The order of 2 forms of HOSi⁻, by two-sided energy bounds

A. HSiO⁻ lies in the yz plane, with z pointing from Si to O and H on the +y side. It has Si–H = 1.65 Å, Si–O = 1.58 Å and ∠HSiO = 108°. Its state is the lowest ¹A′ in Cs, from 6a′² 7a′² 8a′² 9a′² 2a″² 10a′².
B. HSiO⁻ lies in the yz plane, with z pointing from Si to O and H on the +y side. It has Si–H = 1.55 Å, Si–O = 1.62 Å and ∠HSiO = 118°. Its state is the lowest ³A″ in Cs, from 6a′² 7a′² 8a′² 2a″² 9a′² 10a′¹ 3a″¹.

At each geometry Ĥ is the Coulomb Hamiltonian of 12 electrons (12 more are frozen) in 9 orbitals: the highest occupied orbitals of restricted Hartree–Fock in aug-cc-pVDZ, and the virtual combinations that complete the STO-3G space by largest overlap. Its rounded integrals define a finite-basis problem, not the continuum one. Bound the energy differences, in mEh, from k Lanczos steps on each Hartree–Fock (HF) determinant. Bounds are rounded outwards. Widths are taken from the printed bounds; other table entries, intermediate steps and diagnostics use unrounded values.

As exceptions, Ritz differences, bounds on differences and percentages based on them come from bounds that are already rounded. The percentage after “at least” is rounded down.

Count each spectrum from its own HF energy (−364.372 Eh for A), so that the first Lanczos element is a₁ = 0. Later diagonal elements are a_k, and off-diagonal ones b_k. β is the second level rounded down, proved by an untimed Cholesky factorization of the whole matrix with its lowest state lifted. Percentages are the largest uncertified weights of excitations.
form | HF energy | states | second level | β | largest part of b₁² | b₁ | a₂ | b₂
A | 0 | 1316 | 80% 2a″ → 3a″ | 271 | 9.1% 2a″² → 3a″² | 297.09 | 1711.85 | 872.28
B | 38.01563 | 1722 | 89% 9a′ → 10a′ | 96 | 8.6% 7a′² → 11a′² | 241.05 | 1635.89 | 737.59

The lowest Ritz value U is an upper bound, and Temple's U − σ²/(β − U) a lower one. Lehmann's, the best from the same moments, is the lowest level after adding the diagonal element that makes β an eigenvalue. Take k = 2. For A, U = 1711.85/2 − √(1711.85²/4 + 297.09²) ≈ −50.09, with the residual σ = 872.28×50.09/√(297.09² + 50.09²) = 145.02, so Temple gives −50.09 − 145.02²/321.09 > −115.7. Lehmann's extra element is 271 + 872.28²/(1711.85 − 271 + 297.09²/271) = 701.7, which gives −101.9. For B, U = 1635.89/2 − √(1635.89²/4 + 241.05²) ≈ −34.78, with the residual σ = 737.59×34.78/√(241.05² + 34.78²) = 105.33, so Temple gives −34.78 − 105.33²/130.78 ≈ −119.7. Lehmann's extra element is 96 + 737.59²/(1635.89 − 96 + 241.05²/96) = 349.6, which gives −106.1.

To enclose the difference between B and A (uncertified, 57.08), start from that of the HF energies, add a bound on the first one's correlation energy, and subtract the opposite bound on the second's. The correlation energies shown use Lehmann's bound:
k | ms | correlation, A | correlation, B | Ritz difference (no bound) | Temple | Lehmann | width/difference
1 | 3 | [−325.7, 0] | [−605.3, 0] | 38.0 | [−567.3, 363.8] | [−567.3, 363.8] | 16
2 | 6 | [−101.9, −50.0] | [−106.1, −34.7] | 53.3 | [−31.7, 119.1] | [−18.1, 105.3] | 2.2
3 | 8 | [−72.5, −57.9] | [−58.6, −39.7] | 56.22 | [29.6, 78.3] | [37.3, 70.9] | 0.59
4 | 11 | [−65.4, −60.1] | [−48.2, −41.1] | 57.02 | [45.2, 66.3] | [49.9, 62.4] | 0.22
6 | 16 | [−62.51, −61.51] | [−44.2, −42.1] | 57.43 | [51.92, 59.73] | [55.32, 58.43] | 0.054
8 | 21 | [−62.11, −61.88] | [−43.33, −42.58] | 57.32 | [54.38, 58.00] | [56.56, 57.55] | 0.017
10 | 25 | [−62.051, −62.000] | [−43.11, −42.82] | 57.20 | [55.995, 57.418] | [56.905, 57.247] | 0.0060
12 | 29 | [−62.042, −62.032] | [−43.02, −42.91] | 57.14 | [56.717, 57.175] | [57.027, 57.148] | 0.0021

Against the uncertified −62.04 and −42.98, the printed upper bounds at k = 4 are off by 1.94 and 1.88, which cancel to 0.06 in their difference. In the enclosure they add, along with Lehmann's 3.36 and 5.22, to 12.4 before its own rounding. The first row to prove that B lies above A is k = 3. Correlation within this space raises the difference by at least 50%.

form | largest weights (uncertified) | correlation, k = 12 | above A | kJ/mol | CCSD(T), kJ/mol
A | 95% RHF | [−62.042, −62.032] | 0 | 0 | 0
B | 95% ROHF | [−43.02, −42.91] | [57.027, 57.148] | [149.72, 150.05] | 134.5

No other symmetry of the same spin in this space falls below these bounds. The last column, uncertified, correlates the valence electrons in all of aug-cc-pVDZ. It puts B 10% below the middle of its interval, an effect of the small space that the bounds do not cover.